28 particles with the image-screened repulsion 1/r − 1/√(r² + 1) in a periodic 2D cell

28 identical classical particles lie in a periodic cell of area 28, which is a square. They and their images interact by v(r) = 1/r − 1/√(r² + 1). Enclose e₀, the least value of the energy per particle e.

Bounds, including those on the frustration, are rounded outwards (lower ones down, upper ones up). Gaps come from the printed bounds.

The edges are 5.292, 5.292, and the wave exp(2πik·x) with indices (n₁ n₂) has k² = q/28, where q = n₁² + n₂². Take Ewald's split v = s + w with s = ∫ exp(−τr²) (1 − exp(−τ)) dτ/√(πτ) over τ > π, and let a hat denote the Fourier transform. Then e = b + ½ Σ s(r) + ½ Σ m ŵ(k). The first sum is over a particle's partners and images, averaged over particles, and the second over k ≠ 0, with m = |Σ exp(2πik·x)|²/784. The constant is b = [ŵ(0) − w(0)]/2 = 1.64042. Both sums are nonnegative, so e₀ ≥ 1.6404.

A Bravais lattice fits if its reciprocal basis has integer indices with determinant ±28. The best found are:
basis | q | first three r (partners) | ½ Σ s | ½ Σ m ŵ | e, at most
(5 2) (4 −4) | 29, 32 | 1.018 (2), 1.069 (2), 1.15 (2) | 0.0204 | 0.0191 | 1.6800
(1 5) (5 −3) | 26, 34 | 0.964 (2), 1.102 (2), 1.195 (2) | 0.0233 | 0.0217 | 1.6855
(3 −4) (4 4) | 25, 32 | 0.945 (2), 1.069 (2), 1.323 (2) | 0.02597 | 0.02418 | 1.6906
(2 −4) (5 4) | 20, 41 | 0.845 (2), 1.21 (2), 1.323 (2) | 0.04226 | 0.03867 | 1.7214
None of 304 numerical descents beats the first.

Following Delsarte and Yudin, move a function g(x) = Σ g_k cos(2πk·x)/28 from the first sum to the second. Both stay nonnegative if g lies below s summed over images and g_k ≥ −ŵ(k), and the bound rises by [g₀ − g(0)]/2. Linear programs find g, and Taylor bounds on boxes prove the inequality. Gaps are relative to the 0.0396 between b and the upper bound. Unused waves have g_k = 0, so their ½ Σ m ŵ is dropped, which is listed for the best trial on the same scale. The relaxed (dual) optimum can give an unused wave an impossible m ≤ −0.002, and the first with k² < 5.5 is named.
q up to | waves | lower bound | gap | dropped | violated | seconds
9 | 28 | 1.6437 | 92% | 48% | m(3 1) = −0.38 | 0.1
18 | 60 | 1.6560 | 61% | 48% | m(4 2) = −0.28 | 0.1
29 | 96 | 1.6614 | 47% | 24% | m(6 2) = −0.23 | 0.3
61 | 192 | 1.6781 | 4.8% | under 0.1% | m(7 4) = −0.16 | 0.3
90 | 292 | 1.6788 | 3.0% | under 0.1% | m(7 7) = −0.076 | 0.7
137 | 436 | 1.6788 | 3.0% | under 0.1% | m(9 8) = −0.057 | 1.0
So 1.6788 ≤ e₀ ≤ 1.6800.

Some waves of the best certificate, with m averaged over those related by symmetry (uncertified; 0 means zero within the solvers' tolerance):
indices | number | q | k | ŵ | ŵ + g_k | m, relaxed | m, trial
(1 0) | 4 | 1 | 0.189 | 1.76 | 1.78 | 0 | 0
(1 1) | 4 | 2 | 0.267 | 1.19 | 1.20 | 0 | 0
(2 0) | 4 | 4 | 0.378 | 0.669 | 0.669 | 0 | 0
(3 1) | 8 | 10 | 0.598 | 0.189 | 0.167 | 0 | 0
(3 2) | 8 | 13 | 0.681 | 0.111 | 0.0844 | 0 | 0
(4 0) | 4 | 16 | 0.756 | 0.0677 | 0.0427 | 0 | 0
(4 1) | 8 | 17 | 0.779 | 0.0577 | 0.0334 | 0 | 0
(3 3) | 4 | 18 | 0.802 | 0.0493 | 0.0240 | 0 | 0
(4 2) | 8 | 20 | 0.845 | 0.0361 | 0.0136 | 0 | 0
(4 3) | 8 | 25 | 0.945 | 0.0171 | 0.0015 | 0 | 0
(5 0) | 4 | 25 | 0.945 | 0.0171 | 0.00049 | 0 | 0
(5 1) | 8 | 26 | 0.964 | 0.0148 | 0.00019 | 0 | 0
(5 2) | 8 | 29 | 1.018 | 0.00964 | 0 | 0.23 | 0.25
(4 4) | 4 | 32 | 1.069 | 0.00632 | 0 | 0.30 | 0.50
(5 3) | 8 | 34 | 1.102 | 0.00479 | 0 | 0.15 | 0
(6 0) | 4 | 36 | 1.134 | 0.00364 | 0 | 0.21 | 0
(6 1) | 8 | 37 | 1.150 | 0.00318 | 0 | 0.13 | 0.25
(6 2) | 8 | 40 | 1.195 | 0.00212 | 0.0012 | 0 | 0
(5 4) | 8 | 41 | 1.210 | 0.00185 | 0.00043 | 0 | 0
(6 3) | 8 | 45 | 1.268 | 0.00109 | 0.0019 | 0 | 0
(8 6) | 8 | 100 | 1.890 | 1.08×10⁻⁶ | 3.0×10⁻⁵ | 0 | 0.25
Over all waves, and from unrounded values, the trial's ½ Σ (ŵ + g_k) m is 3% of the gap, with 3% from (8 6), and its pairs' s − g is the rest.

The infinite triangular crystal has e = 1.677798. This cell provably frustrates it, by between 0.0010 and 0.0023 per particle.